Proving the ground-state spin of a seven-site cluster with seven bonds as a site energy varies

The seven sites have one orbital each, and the seven bonds are 1–2–3, 5–6, 1–5, 2–4, 2–5 and 5–7. The Hamiltonian is H = −t Σ hᵢⱼ + U Σ nᵢ↑nᵢ↓, where hᵢⱼ = Σσ (c†ᵢσ cⱼσ + h.c.) hops along a bond. Here t = −1 and U = 4, so energies are in units of |t|.

Let H(λ) be this Hamiltonian with the energy of sites 2 and 5 raised by λ. E(S) is the finite model's lowest energy with six electrons and total spin S. Which spin is lowest at each point of 3 ≤ λ ≤ 6?

Lower bounds are rounded down, intervals where the spin is proved are rounded inwards, and those that contain a crossing outwards. Percentages come from the printed intervals.

Values on a grid prove nothing in between, but each E is a minimum of functions linear in λ, and so is concave. It therefore lies above the chord through any two lower bounds, between their points, and below the straight line ⟨H(λ)⟩ of any one trial state, whose slope is that state's occupation of the shifted sites. The lower bounds below come from verified Cholesky factorizations (the numbers of multiplets are 490 for S = 0 and 588 for S = 1; 1.8 s in all), and the lines from the lowest state at each point, rounded upwards.

λ | E(0) ≥ | line above E(0) | E(1) ≥ | line above E(1) | other spins ≥
3 | −0.3716 | −3.4249 + 1.0178λ | −0.4139 | −3.5311 + 1.0391λ | −0.1507
3.5 | 0.1105 | −3.0761 + 0.9105λ | 0.0799 | −3.1962 + 0.9361λ | 0.3229
4 | 0.5390 | −2.6763 + 0.8039λ | 0.5218 | −2.8025 + 0.8312λ | 0.7523
4.3 | 0.7707 | −2.4157 + 0.7411λ | 0.7616 | −2.5387 + 0.7676λ | 0.9880
4.5 | 0.9148 | −2.2355 + 0.7001λ | 0.9109 | −2.3528 + 0.7253λ | 1.1359
4.8 | 1.1158 | −1.9592 + 0.6407λ | 1.1190 | −2.0627 + 0.6629λ | 1.3435
5 | 1.2401 | −1.7733 + 0.6028λ | 1.2476 | −1.8645 + 0.6225λ | 1.4725
5.243 | 1.3812 | −1.5481 + 0.5588λ | 1.3930 | −1.622 + 0.5751λ | 1.6193
5.5 | 1.5191 | −1.3134 + 0.5151λ | 1.5346 | −1.3675 + 0.5277λ | 1.7619
6 | 1.7571 | −0.876 + 0.4389λ | 1.7773 | −0.893 + 0.4451λ | 1.9551

The lines above E(0) from λ = 5.5 and 6 meet at λ ≈ 5.7402, at a height of 1.6434. The nearest rival chord, under E(1), is at 1.6512 there and clears both ends too, so S = 0 on that whole interval. Between λ = 4.5 and 4.8, the chord under E(0) minus the line −2.3528 + 0.7253λ above E(1) goes from 0.00375 to −0.01284, which gives S = 1 from 4.5 up to 4.56. Between λ = 4.8 and 4.5, the chord under E(1) minus the line −1.9592 + 0.6407λ above E(0) goes from 0.00284 to −0.01305, which gives S = 0 from 4.8 down to 4.75. The points were chosen one at a time, each near the middle of a stretch that was still open, skipping any where the two lowest E(S) nearly tie numerically at both ends. Using every interval's chords and the lines from its two ends, they decide this much:

point added | proved | share of the range left open
3 and 6 | S = 1 on (3, 3.12); S = 0 on (5.94, 6) | 94%
4 | S = 1 on (3, 3.32) and (3.79, 4.07); S = 0 on (5.9, 6) | 77%
5 | S = 1 on (3, 3.32) and (3.79, 4.12); S = 0 on (4.95, 5.09) and (5.79, 6) | 67%
4.5 | S = 1 on (3, 3.32), (3.79, 4.2) and (4.36, 4.55); S = 0 on (4.91, 5.09) and (5.79, 6) | 56%
5.5 | S = 1 on (3, 3.32), (3.79, 4.2) and (4.36, 4.55); S = 0 on (4.91, 5.23) and (5.25, 6) | 34%
3.5 | S = 1 on (3, 4.2) and (4.36, 4.55); S = 0 on (4.91, 5.23) and (5.25, 6) | 18%
4.8 | S = 1 on (3, 4.2) and (4.36, 4.56); S = 0 on (4.75, 5.23) and (5.25, 6) | 12%
4.3 | S = 1 on (3, 4.56); S = 0 on (4.75, 5.23) and (5.25, 6) | 7.0%
5.243 | S = 1 on (3, 4.56); S = 0 on (4.75, 6) | 6.3%

The triplet and the singlet cross somewhere in 4.56 ≤ λ ≤ 4.75. At λ = 4.8 their lines' slopes are 0.6629 and 0.6407, so raising λ favours the singlet.